Weighted cluster bounds for the infinite-U Hubbard model on a chain with four-rings and five sites per cell at n = 4/5

Spin-½ electrons move on an infinite one-dimensional lattice with sites A, B, C, D and E in each cell, and the operators c are projected so that no site is doubly occupied. Each cell's bonds, with the far end's cell offset in brackets, are of four types:
  α: A–D, B–D
  β: A–E, B–C(1)
  γ: C–D, D–E(1)
  δ: C–E
Coordination numbers are 2 for A and B, 3 for C and E, and 4 for D.

  H = −Σ_bonds t T_ij,

with T_ij = Σ_σ (c†_iσ c_jσ + h.c.) and n_i = n_i↑ + n_i↓. Here t = 1. There are n = 4/5 electrons per site, or 4 per cell, and e is the ground-state energy per site. How well do clusters of 2 to 10 sites bound e from below?

Bounds are rounded outwards (lower ones down, upper ones up), and levels are rounded down unless marked “about”; a tiny safety margin can shift even round values. Unless stated otherwise, gaps and percentages come from the printed numbers.

Single bonds. Sharing each site's terms equally among its bonds writes H − μ Σ n_i, with μ = 3, as a sum of two-site operators h.
  α, 2 per cell (1 = A, 2 = D): h = −T_12 − 1.5 n_1 − 0.75 n_2. With N = 0 to 2 electrons the lowest levels are 0, −1.125 − 0.125√73 ≥ −2.1931 and −2.25.
  β, 2 per cell (1 = A, 2 = E): h = −T_12 − 1.5 n_1 − n_2. The levels are 0, −1.25 − 0.25√17 ≥ −2.2808 and −2.5.
  γ, 2 per cell (1 = C, 2 = D): h = −T_12 − n_1 − 0.75 n_2. The levels are 0, −0.875 − 0.125√65 ≥ −1.8828 and −1.75.
  δ, 1 per cell (1 = C, 2 = E): h = −T_12 − (n_1 + n_2). The levels are 0, −2 and −2.
A cell has ⟨Σ n_i⟩ = 4, so e ≥ [2 × (−2.25) + 2 × (−2.5) + 2 × (−1.8828) − 2 + 3 × 4]/5 ≥ −0.6532.

Upper bounds come from trial states. Uncorrelated sites, filled at random, have energy 0. A Fermi sea with one fixed spin direction on each site (a net spin of 0.40 per site) gives e ≤ −0.4907. A matrix-product state of bond dimension 16 gives e ≤ −0.4907, with Sᶻ = 2 per cell. A gap is the distance from a lower bound to −0.4907, relative to the energy 0.4907 gained over the uncorrelated sites.

Anderson's clusters. Averaging a ground state over the lattice's symmetries keeps its energy and gives equivalent terms equal means. The equivalent sites are A ~ B and C ~ E. So if a cluster operator h has the same total coefficient, for each type of term, as one cell of H − μ Σ n_i, then 5e − 4μ = ⟨h⟩, which is at least the lowest level λ of h over all sectors of particle number and Sᶻ. Each bound has its own best μ, and a cluster's means refer to a mixture of the lowest states of h with the right density. Several clusters (I, II, …) may share h, and then their λ add. In equal sharing, each of them counts once for every symmetric copy that it has per cell. The table gives the lower bound on e when each total is shared equally, and when the shares are optimized. Sites are named by position, so B1 is site B of cell 1.
row | sites | shape | bonds | largest sector | equal weights | optimized | gap | seconds
(a) | A0 C0 E0; A0 C0 D0 | path; path | 1β 1δ; 1α 1γ | 6 | −0.6251 | −0.5871 | 20% | <0.1
(b) | A0 D0 E0; C0 D0 E0 | path; path | 1α 1β; 1γ 1δ | 6 | −0.6617 | −0.5871 | 20% | <0.1
(c) | A0 C0 D0 E0 | 4-ring | 1α 1β 1γ 1δ | 12 | −0.5924 | −0.5871 | 20% | <0.1
(d) | B0 D0 A1 C1 E1 | 4-ring, one dangling site | 1α 2β 1γ 1δ | 30 | −0.6489 | −0.5871 | 20% | <0.1
(e) | B0 D0 A1 C1 D1 E1 | two 4-rings | 2α 2β 2γ 1δ | 90 | −0.5332 | −0.5332 | 8.7% | <0.1
(f) | A0 B0 D0 A1 C1 D1 E1 | two 4-rings, one dangling site | 3α 2β 2γ 1δ | 210 | −0.5342 | −0.5220 | 6.4% | 0.3
(g) | A0 B0 C0 D0 E0 A1 C1 E1 | two 4-rings, one dangling site | 2α 3β 2γ 2δ | 560 | −0.5308 | −0.5153 | 5.0% | 0.6
(h) | A0 B0 C0 D0 A1 C1 D1 E1 | two 4-rings, two dangling sites | 3α 2β 3γ 1δ | 560 | −0.5603 | −0.5123 | 4.4% | 0.9
(i) | A0 B0 C0 D0 E0 A1 C1 D1 E1 | three 4-rings | 3α 3β 3γ 2δ | 1680 | −0.5338 | −0.5116 | 4.3% | 2
(j) | B0 D0 A1 B1 C1 D1 E1 A2 C2 E2 | three 4-rings, one dangling site | 3α 4β 3γ 2δ | 4200 | −0.5431 | −0.5116 | 4.3% | 21
With equal weights (d), (f), (h), (i) and (j) each lose to some smaller cluster. Optimized, (f) with 7 sites beats every equal-weight row.

Number the sites as listed, from 1. Row (a) has bonds β 13, δ 23 in I and α 13, γ 23 in II. Its optimized weights, at μ = 2.94, round to
  h on I = −2 T_13 − T_23 − 2.69 n_1 − n_2 − 2.5 n_3.
  h on II = −2 T_13 − 2 T_23 − 3.19 n_1 − 2.38 n_2 − 2.94 n_3.
With 0, 1, 2, … electrons the lowest levels are about 0.00, −4.73, −6.185, −6.190 on I; 0.00, −5.72, −8.507, −8.510 on II. The proved minima give e ≥ [−6.1901 − 8.5101 + 2.94 × 4]/5 ≥ −0.5881. A separate certificate, not shown, has less rounded coefficients, and its own minima over all particle numbers give −0.5871.

Row (d) has bonds α 12, β 14 35, γ 25, δ 45. Its optimized weights, at μ = 1.61, round to
  h = −2 T_12 − 0.86 T_14 − 1.14 T_35 − 2 T_25 − T_45 − 3.02 n_1 − 0.2 n_3 − 0.32 n_4 − 2.9 n_5 − 1.61 n_2.
The levels are about 0.00, −5.49, −8.94, −9.374, −9.375, −8.05. The proved minimum gives e ≥ [−9.3755 + 1.61 × 4]/5 = −0.5871.

Row (i) has bonds α 14 24 68, β 15 27 69, γ 34 49 78, δ 35 79. In its certificate, at μ = 1.81, h is the sum over rows of the coefficient times the average of the operators.
operators | equal share | mean at equal shares (uncertified) | optimized coefficient, rounded
T_ij on α bonds, total −2:
  T_14 | 1/3 | 0.44 | −0.75
  T_24 | 1/3 | 0.35 | −0.89
  T_68 | 1/3 | 0.34 | −0.36
T_ij on β bonds, total −2:
  T_15 | 1/3 | 0.25 | −0.18
  T_27 | 1/3 | 0.31 | −0.89
  T_69 | 1/3 | 0.34 | −0.93
T_ij on γ bonds, total −2:
  T_34 | 1/3 | 0.50 | −0.57
  T_49 | 1/3 | 0.40 | −1.06
  T_78 | 1/3 | 0.52 | −0.37
T_ij on δ bonds, total −1:
  T_35 | 1/2 | 0.29 | −0.23
  T_79 | 1/2 | 0.44 | −0.77
n_i on A and B, total −3.62:
  n_1 | 1/3 | 0.87 | −0.95
  n_2 | 1/3 | 0.87 | −1.52
  n_6 | 1/3 | 0.86 | −1.15
n_i on C and E, total −3.62:
  n_3 | 1/4 | 0.82 | −0.58
  n_5 | 1/4 | 0.88 | −0.31
  n_7 | 1/4 | 0.70 | −1.1
  n_9 | 1/4 | 0.75 | −1.63
n_i on D, total −1.81:
  n_4 | 1/2 | 0.62 | −1.47
  n_8 | 1/2 | 0.77 | −0.34
The levels are about 0.00, −3.52, −6.01, −7.49, −8.48, −9.23, −9.60, −9.798, −9.798, −9.05. The proved minimum gives e ≥ [−9.7985 + 1.81 × 4]/5 = −0.5117. A separate certificate with less rounded coefficients gives −0.5116. Equal weights let ⟨n_5⟩ exceed ⟨n_7⟩ by 0.18, and the optimum brings both to about 0.78.

Reweighting (i) gains 0.0222, or 52% of its gap at equal weights. By the unrounded bounds of separate runs, reweighting only n_i gives 45% of that gain and only T_ij gives 34%.

The gap 0.0209 of (i) splits among the terms of H by the difference of their uncertified means:
term | coefficient per site | mean in the bound | in the best trial state | part of the gap
T_ij on α bonds | −0.4 | 0.3562 | 0.3302 | 0.0104
T_ij on β bonds | −0.4 | 0.2919 | 0.2991 | −0.0029
T_ij on γ bonds | −0.4 | 0.4205 | 0.3768 | 0.0175
T_ij on δ bonds | −0.2 | 0.4205 | 0.4415 | −0.0042
These approximate parts add up to 0.0208.

Result: −0.5116 ≤ e ≤ −0.4907, a gap of 4.3%. The lower bound comes from the separate certificate for row (i).